Two-electron density-matrix bounds for triplet MnP, (10e, 9o)

The bond length is set to 2.07 Å. H is the Coulomb Hamiltonian of 10 electrons in the 9 natural orbitals of a ³A₂ CASSCF/cc-pVTZ solution, with 15 inner orbitals (9 a₁, 3 b₁, 3 b₂) kept full. This finite model is defined by its integrals in double precision, and its lower bounds say nothing about the continuum.

Orbitals (C2v labels; main atomic weights):
1 (a₁): σ; P 3p 73%, Mn 4s 24%
2 (a₁): σ on Mn; Mn 3d 62%, Mn 4s 32%
3 (b₁), 4 (b₂): π; Mn 3d 52%, P 3p 47%
5 (a₁), 6 (a₂): Mn 3dδ
7 (b₁), 8 (b₂): π*; P 3p 51%, Mn 3d 48%
9 (a₁): σ*; Mn 4s 37%, Mn 3d 35%

The determinant Φ with occupations |222211000⟩ and unpaired spins up lies at −1490.1765 hartree. E is H's lowest triplet eigenvalue, in millihartree (mEh) from there, and −E will be called the correlation energy. How closely does each positivity condition bound E, and what does it forbid?

Energy bounds are rounded outwards (lower ones down, upper ones up). The gaps and percentages that follow come from the printed numbers, and are rounded down where marked ≥.

⟨H⟩ is linear in the one- and two-electron density matrices (the moments), so its minimum under conditions that every state obeys is a lower bound, here certified in interval arithmetic. The minimizing moments are called the optimum. With annihilators a, occupations n = a†a and their total N, ⟨B†B⟩ ≥ 0 for any linear combination B of monomials aa (D), a†a† (Q) or a†a (G). For aaa (T1) or a†aa (T2), the three-electron terms cancel in ⟨B†B + BB†⟩ ≥ 0. With S_z = S = 1, the sum rules are ⟨X(N↑ − 6)⟩ = ⟨X(N↓ − 4)⟩ = ⟨XS₊⟩ = 0 for X = 1 or a†a. They fix 15 ↑↑, 24 ↑↓ and 6 ↓↓ electron pairs, and 3, 15 and 10 hole pairs. The 1,279 distinct moments fill blocks of these sizes.
operators | A₁ | A₂ | B₁ | B₂
D, Q, ΔS_z = 0 | 25 | 16 | 20 | 20
D, Q, ΔS_z = ±1 | 8 | 8 | 10 | 10
G, ΔS_z = 0 | 50 | 32 | 40 | 40
G, ΔS_z = ±1 | 25 | 16 | 20 | 20
T1, ΔS_z = ±1/2 | 80 | 80 | 82 | 82
T1, ΔS_z = ±3/2 | 16 | 24 | 22 | 22
T2, ΔS_z = ±1/2 | 276 | 249 | 264 | 264
T2, ΔS_z = ±3/2 | 80 | 80 | 82 | 82

Full CI (1,904 ³A₂ functions) gives a state Ψ with the leading weights |222211000⟩ 0.307, |221211100⟩ 0.087, |222111010⟩ 0.087, |221111110⟩ 0.058, |220211200⟩ 0.054, |222011020⟩ 0.054 and occupations 1.986, 1.619, 1.456, 1.456, 1.000, 1.000, 0.544, 0.544, 0.393. With such a weight, Φ may lie well above the Hartree–Fock determinant, which would make relative gaps look smaller. Ψ proves E ≤ −373.93 and is numerically exact, so a lower bound's gap to that is its own slack. Among cheaper upper bounds, CISD (146 functions) gives −261, CISDT (624 functions) gives −309 and CISDTQ (1,335 functions) gives −355.7, with excitations counted by orbital occupations.

In the ladder, Pauli caps each spin orbital at one electron. An eigenvalue is the least value of a condition's mean square over B with coefficients of norm 1, and the last column has those below −10⁻⁵ of the next two conditions, at each optimum.
conditions | E ≥ | gap | gap over −E | seconds | eigenvalues
D | −6583 | 6209.07 | 1660% | 1.3 | Q −1.9, G −8.2
D+Pauli | −6494 | 6120.07 | 1637% | 1.1 | Q −1.0, G −6.4
DQ | −2576 | 2202.07 | 589% | 1.5 | G −2.3, T1 −0.50
DG | −420.4 | 46.47 | 12% | 1.6 | Q −0.13, T1 −0.096
DQG | −403.3 | 29.37 | 7.9% | 1.9 | T1 −0.043, T2 −0.056
DQG+T1 | −390.08 | 16.15 | 4.3% | 3.4 | T2 −0.027
DQG+T2 | −377.40 | 3.47 | 0.93% | 25 | T1 −0.0013
DQG+T1+T2 | −377.37 | 3.44 | 0.92% | 26 | –

The D+Pauli optimum violates Q, for example on orbitals 5, 6 [Mn 3dδ]. For B = a†₅↑a†₆↑, B†B = (1−n₅↑)(1−n₆↑) = 1 − n₅↑ − n₆↑ + n₅↑n₆↑ has the mean 0.013 in Ψ, but −0.987 in that optimum. In all, Q closes 64% of the D+Pauli gap. Imposing this inequality alone gives E ≥ −6481, or 0.3% of the gain from Q. All of Q on these 2 orbitals gives E ≥ −6480, or 0.4% of that gain.

The DQ optimum violates G, for example on orbitals 3, 4 [π] and 7, 8 [π*]. Take B₁ = a†₃↓a₈↓ and B₂ = a†₄↓a₇↓.
rounded mean of | Ψ | DQ
B₁†B₁ = (1−n₃↓)n₈↓ = n₈↓ − n₃↓n₈↓ | 0.086 | 0.011
B₂†B₂ = (1−n₄↓)n₇↓ = n₇↓ − n₄↓n₇↓ | 0.086 | 0.011
B₁†B₂ = a†₈↓a₃↓a†₄↓a₇↓ = −a†₄↓a†₈↓a₇↓a₃↓ | −0.004 | −0.486
In the last column the cross term's size exceeds the Cauchy–Schwarz limit √(0.011×0.011) = 0.011. For B = B₁ + B₂, ⟨B†B⟩ = 0.011 + 0.011 − 2×0.486 = −0.950, against 0.164 in Ψ. In all, G closes 99% of the DQ gap. Imposing this 2×2 block alone gains next to nothing. All of G on these 4 orbitals gives E ≥ −2558, or 0.8% of the gain from G.

The DG optimum violates Q, for example on orbitals 1 [σ], 2 [σ on Mn] and 9 [σ*]. Take B₁ = a†₉↑a†₉↓, B₂ = a†₂↑a†₂↓ and B₃ = a†₁↑a†₁↓.
rounded mean of | Ψ | DG
B₁†B₁ = (1−n₉↑)(1−n₉↓) = 1 − n₉↑ − n₉↓ + n₉↑n₉↓ | 0.705 | 0.746
B₂†B₂ = (1−n₂↑)(1−n₂↓) = 1 − n₂↑ − n₂↓ + n₂↑n₂↓ | 0.094 | 0.068
B₃†B₃ = (1−n₁↑)(1−n₁↓) = 1 − n₁↑ − n₁↓ + n₁↑n₁↓ | 0.003 | 0.032
B₁†B₂ = a₉↓a₉↑a†₂↑a†₂↓ = a†₂↑a†₂↓a₉↓a₉↑ | −0.249 | −0.223
B₁†B₃ = a₉↓a₉↑a†₁↑a†₁↓ = a†₁↑a†₁↓a₉↓a₉↑ | −0.042 | −0.165
B₂†B₃ = a₂↓a₂↑a†₁↑a†₁↓ = a†₁↑a†₁↓a₂↓a₂↑ | 0.014 | −0.020
For B = B₁ + 2B₂ + 2B₃, the last column gives ⟨B†B⟩ = 0.746 + 4×0.068 + 4×0.032 − 4×0.223 − 4×0.165 − 8×0.020 = −0.566, against 0.041 in Ψ. In all, Q closes 37% of the DG gap. Imposing this 3×3 block alone gives E ≥ −419.4, or 5.8% of the gain from Q. All of Q on these 3 orbitals gives E ≥ −416.7, or 22% of that gain.

The DQG optimum violates T1, for example on orbitals 1 [σ], 2 [σ on Mn] and 9 [σ*]. For B = a₉↓a₂↓a₁↓ (braces are anticommutators), {B†, B} = n₁↓n₂↓n₉↓ + (1−n₁↓)(1−n₂↓)(1−n₉↓) = 1 − n₁↓ − n₂↓ − n₉↓ + n₁↓n₂↓ + n₁↓n₉↓ + n₂↓n₉↓ has the mean 0.020 in Ψ, but −0.022 in that optimum. In all, T1 closes 45% of the DQG gap. Imposing this inequality alone gives E ≥ −402.9, or 3.0% of the gain from T1. All of T1 on these 3 orbitals gives E ≥ −401.7, or 12% of that gain.

The DQG optimum violates T2, for example on orbitals 1 [σ], 2 [σ on Mn] and 9 [σ*]. Take B₁ = a†₉↑a₂↓a₁↓ and B₂ = a†₂↑a₉↓a₁↓.
rounded mean of | Ψ | DQG
{B₁†, B₁} = n₁↓n₂↓(1−n₉↑) + (1−n₁↓)(1−n₂↓)n₉↑ = n₉↑ + n₁↓n₂↓ − n₁↓n₉↑ − n₂↓n₉↑ | 0.724 | 0.730
{B₂†, B₂} = n₁↓(1−n₂↑)n₉↓ + (1−n₁↓)n₂↑(1−n₉↓) | 0.113 | 0.072
{B₁†, B₂} = −[n₁↓ + (1−n₁↓)]a†₂↑a†₂↓a₉↓a₉↑ = −a†₂↑a†₂↓a₉↓a₉↑ | 0.249 | 0.243
In the last column the cross term's size exceeds the Cauchy–Schwarz limit √(0.730×0.072) = 0.229. For B = B₁ − 3B₂, ⟨B†B + BB†⟩ = 0.730 + 9×0.072 − 6×0.243 = −0.080, against 0.247 in Ψ. In all, T2 closes 88% of the DQG gap. Imposing this 2×2 block alone gains next to nothing. All of T2 on these 3 orbitals gives E ≥ −402.4, or 3.5% of the gain from T2.

The DQG+T1 optimum violates T2, for example on orbitals 1 [σ], 2 [σ on Mn] and 9 [σ*]. Take B₁ = a†₂↑a₂↓a₁↓, B₂ = a†₁↑a₂↓a₁↓ and B₃ = a†₁↑a₉↓a₁↓.
rounded mean of | Ψ | DQG+T1
{B₁†, B₁} = n₁↓(1−n₂↑)n₂↓ + (1−n₁↓)n₂↑(1−n₂↓) = n₂↑ − n₁↓n₂↑ + n₁↓n₂↓ − n₂↑n₂↓ | 0.0607 | 0.0582
{B₂†, B₂} = (1−n₁↑)n₁↓n₂↓ + n₁↑(1−n₁↓)(1−n₂↓) | 0.0037 | 0.0111
{B₃†, B₃} = (1−n₁↑)n₁↓n₉↓ + n₁↑(1−n₁↓)(1−n₉↓) | 0.0014 | 0.0044
{B₁†, B₂} = −[n₁↓n₂↓ − (1−n₁↓)(1−n₂↓)]a†₁↑a₂↑ = (1 − n₁↓ − n₂↓)a†₁↑a₂↑ | −0.0064 | −0.0161
{B₁†, B₃} = −[n₁↓ + (1−n₁↓)]a†₁↑a†₂↓a₉↓a₂↑ = −a†₁↑a†₂↓a₉↓a₂↑ | −0.0041 | −0.0124
{B₂†, B₃} = [(1−n₁↑)n₁↓ − n₁↑(1−n₁↓)]a†₂↓a₉↓ = −(n₁↑ − n₁↓)a†₂↓a₉↓ | 0.0002 | −0.0022
For B = B₁ + 2B₂ + 3B₃, the last column gives ⟨B†B + BB†⟩ = 0.0582 + 4×0.0111 + 9×0.0044 − 4×0.0161 − 6×0.0124 − 12×0.0022 = −0.0230, against 0.0403 in Ψ. In all, T2 closes 79% of the DQG+T1 gap. Imposing this 3×3 block alone gains next to nothing. All of T2 on these 3 orbitals gives E ≥ −389.83, or 2.0% of the gain from T2.

The optima's moments, here and above, are uncertified. In this selection, n with no arrow counts both spins, and S is an orbital's spin.
rounded mean of | Ψ | DQG+T1+T2 | DQG+T1 | DQG | DQ
n₁ | 1.986 | 1.975 | 1.938 | 1.918 | 1.159
n₂ | 1.619 | 1.625 | 1.630 | 1.622 | 1.178
n₃, n₄ | 1.456 | 1.472 | 1.525 | 1.534 | 1.173
n₅, n₆ | 1.000 | 1.002 | 1.013 | 1.011 | 1.000
n₇, n₈ | 0.544 | 0.532 | 0.506 | 0.514 | 1.143
n₉ | 0.393 | 0.388 | 0.343 | 0.340 | 1.030
a†₇↑a†₇↓a₃↓a₃↑ | −0.283 | −0.279 | −0.280 | −0.280 | −0.165
a†₉↑a†₉↓a₂↓a₂↑ | −0.249 | −0.242 | −0.233 | −0.243 | −0.101
a†₉↑a†₉↓a₁↓a₁↑ | −0.042 | −0.049 | −0.082 | −0.116 | 0.003
S₅·S₆ | 0.250 | 0.249 | 0.239 | 0.243 | 0.103
S₃·S₇ | 0.049 | 0.045 | 0.022 | 0.018 | 0.196

So −377.37 ≤ E ≤ −373.93. CISD provably holds at least 261/403.3 ≥ 64.7% of the correlation energy by DQG, and 261/377.37 ≥ 69.1% by DQG+T1+T2.